The ground-state spin of Ni₉ as a ring of 9

All 9 sites are Ni²⁺ (s = 1). H = Σ J Sᵢ·Sⱼ over 9 bonds (model values, cm⁻¹):
J = 8 on 1–2, 1–9, 2–3, 3–4, 4–5, 5–6, 6–7, 7–8, 8–9
Without diagonalizing, which total spin from 0 to 9 has the least energy E(S)? M is the total Sᶻ.

Bounds are rounded outwards (lower ones down, upper ones up). Differences and the percentage come from the printed bounds.

Lieb–Mattis fails on the loop 1–2–3–4–5–6–7–8–9–1, with its 9 antiferromagnetic bonds. A best collinear state turns 2, 4, 6, 8 down and frustrates 1–9, for an energy −72 + 2×8 = −56 and |M| = 1.

S(A) sums the spins on the sites A, and a ⊗ b → c gives the sizes of two spins and of their sum. In a coupled state Sᵢ acts as gᵢS(A) (projection theorem), with g = 1 at first. Joining A to B adds the energy K times the product S(A)·S(B), where K = Σ J gᵢgⱼ over the bonds between them:
  Align S(1,8) to 2: g = 1/2.
  Align S(2,4) to 2: g = 1/2.
  Align S(5,7) to 2: g = 1/2.
  S(5,7) with S₆, 2 ⊗ 1 → 1: product (2 − 6 − 2)/2 = −3, K = 2×8×(1/2) = 8, energy −24; g scales by (6 − 3)/2 = 3/2 and −1/2.
  S(1,8) with S₉, 2 ⊗ 1 → 1: product (2 − 6 − 2)/2 = −3, K = 2×8×(1/2) = 8, energy −24; g scales by (6 − 3)/2 = 3/2 and −1/2.
  S(1,8,9) with S(5,6,7), 1 ⊗ 1 → 1: product (2 − 2 − 2)/2 = −1, K = 8×(3/4)×(3/4) = 4.5, energy −4.5; g scales by 1/2 and 1/2.
  S(2,4) with S₃, 2 ⊗ 1 → 1: product (2 − 6 − 2)/2 = −3, K = 2×8×(1/2) = 8, energy −24; g scales by (6 − 3)/2 = 3/2 and −1/2.
  S(1,5…9) with S(2,3,4), 1 ⊗ 1 → 0: product (0 − 2 − 2)/2 = −2, K = 2×8×(3/8)×(3/4) = 4.5, energy −9.
So min E ≤ −3×24 − 4.5 − 9 = −85.5, with S = 0. A matrix-product state certifies E(0) ≤ −99.84. Any sector with a lower bound above that is out.

Split H − 16M into solvable pieces, whose minima add up to a lower bound. M′ is a piece's own M:
  8 S₁·S₂ − 8M′ is least at 1 ⊗ 1 → 0: 8×(−2) − 8×0 = −16; likewise S₁·S₉, S₂·S₃, S₃·S₄, S₄·S₅, S₅·S₆, S₆·S₇, S₇·S₈ and S₈·S₉
The pieces' fields total 2×8 = 16 on every site. The sum is −9×16 = −144, so at M = S, E(S) ≥ −144 + 16S. That reaches −99.84 at S ≈ 2.76, and excludes S ≥ 3.

A moment bound minimizes ⟨H⟩ requiring only ⟨O†O⟩ ≥ 0 for spin polynomials O of a given degree (at degree 3, scalars and vectors on connected sites), and that S² acts as S(S+1) in the moments used. Optimality adds two facts about a sector's lowest state: ⟨[H, Sᵢ·Sⱼ×Sₖ]⟩ = 0, and ⟨[O, [H, O]]⟩ ≥ 0 for O = Σ c Sᵢ·Sⱼ. Certified bounds on E(S) (costs are for S = 0), with a dash where one wasn't run:
S | multiplets | degree 1 (4 moments, <0.1 s) ≥ | degree 2 (54, <0.1 s) ≥ | + optimality (54, <0.1 s) ≥ | + degree 3 (110, 0.1 s) ≥ | trial ≤
0 | 232 | −135.316 | −100.856 | −100.664 | −100.125 | −99.840
1 | 603 | −131.868 | −97.402 | −97.073 | −96.344 | −93.678
2 | 750 | −124.971 | −90.177 | – | – | –
The spins not listed are already excluded.

Degree 1 removes none; degree 2 removes S = 1 and 2. E(0) is enclosed to 0.285 cm⁻¹ (0.29% of 99.84). So the ground state has S = 0, and not the collinear 1. The lowest level of another spin lies between −96.344 + 99.84 = 3.496 and −93.678 + 100.125 = 6.447 cm⁻¹ higher.

Uncertified, symmetrized ⟨Sᵢ·Sⱼ⟩ at S = 0 in the last relaxation (trial state in brackets), for one bond of each symmetry class: −1.39 (−1.39) on 1–2.